A semiclassical series with a proved remainder for a deep well on the line

A particle on the line has H = −d²/dx² + V with V = g²F² and F = e^x − 1 + e^(−x) − e^(−2x) (ħ²/2m = 1). E₀ is its lowest energy. Enclose E₀ for every g > 0.

Bounds are rounded outwards (lower ones down, upper ones up). Percentage gaps come from the rounded numbers as printed.

Put y = e^(−x) > 0, so that y′ = −y.

If exp(−∫W) decays, E₀ lies between the extremes of the local energy U = V + W′ − W². With W = gF + W₁, U = g(F′ − 2FW₁) + A, where A = W₁′ − W₁². F grows while the corrections stay bounded, so the decay is assured.

Here F′ = 2y² − y + 1/y, which is 2 where F = 0. W₁ = −(y + 1)(2y − 1)/(2(y² + 1)) makes the bracket equal to that everywhere, and A = −(4y⁴ + 6y³ − 15y² − 4y + 1)/(4(y² + 1)²). Now
  (y² + 1)²(A + 9/8) = y⁴/8 − 3y³/2 + 6y² + y + 7/8 = (1/8)y²(y − 6)² + 3y²/2 + y + 7/8 ≥ 0
  (y² + 1)²(3/4 − A) = 7y⁴/4 + 3y³/2 − 9y²/4 − y + 1 = (y − 2/3)²(7y²/4 + 23y/6 + 25/12) + 2y/27 + 2/27 ≥ 0
so 2g − 9/8 ≤ E₀ ≤ 2g + 3/4.

Next add W₂/g, with W₂ = (A − 1/2)/(2F) = y(6y³ + 12y² + y − 3)/(8(y² + 1)³). Then U = 2g + 1/2 + B/g − W₂²/g², where B = W₂′ − 2W₁W₂ = y(12y⁵ + 33y⁴ − 6y³ − 34y² − 3y + 3)/(4(y² + 1)⁴). Now
  (y² + 1)⁴(B + 2/5) = 2y⁸/5 + 23y⁶/5 + 33y⁵/4 + 9y⁴/10 − 17y³/2 + 17y²/20 + 3y/4 + 2/5 = (y − 2/3)²(2y⁶/5 + 8y⁵/15 + 999y⁴/320 + 3249y³/320 + 261y²/20 + 351y/80 + 9/10) + 1931y⁶/960 + 17473y⁵/8640 ≥ 0
  (y² + 1)⁴(5/8 − B) = 5y⁸/8 − y⁶/2 − 33y⁵/4 + 21y⁴/4 + 17y³/2 + 13y²/4 − 3y/4 + 5/8 = (9/40)(y − 5/3)² + y²(y − 7/4)²(5y⁴/8 + 35y³/16 + 671y²/128 + 435y/128 + 242/245) + 51469y⁴/501760 + 111063y³/71680 ≥ 0
  (y² + 1)⁶(1/8 − W₂²) = y¹²/8 + 3y¹⁰/4 + 21y⁸/16 − 9y⁷/4 + y⁶/16 + 3y⁵/16 + 191y⁴/64 + 3y³/32 + 39y²/64 + 1/8 = (y − 1)²(y¹⁰/8 + y⁹/4 + 9y⁸/8 + 2y⁷ + 67y⁶/16 + 33y⁵/8 + 33y⁴/8 + 29y³/16 + 63y²/64 + y/4 + 1/8) + 5y⁵/2 + 3y⁴/2 ≥ 0
so 2g + 1/2 − 2/(5g) − 1/(8g²) ≤ E₀ ≤ 2g + 1/2 + 5/(8g).

The earlier formula gives the better upper bound at g = 2. At three couplings, the best bounds on E₀ and their gap as a share of the energy itself are
g | lower | upper | numerical (uncertified) | gap
2 | 4.26 | 4.75 | 4.49 | 11%
8 | 16.448 | 16.579 | 16.504 | 0.79%
32 | 64.487 | 64.520 | 64.502 | 0.051%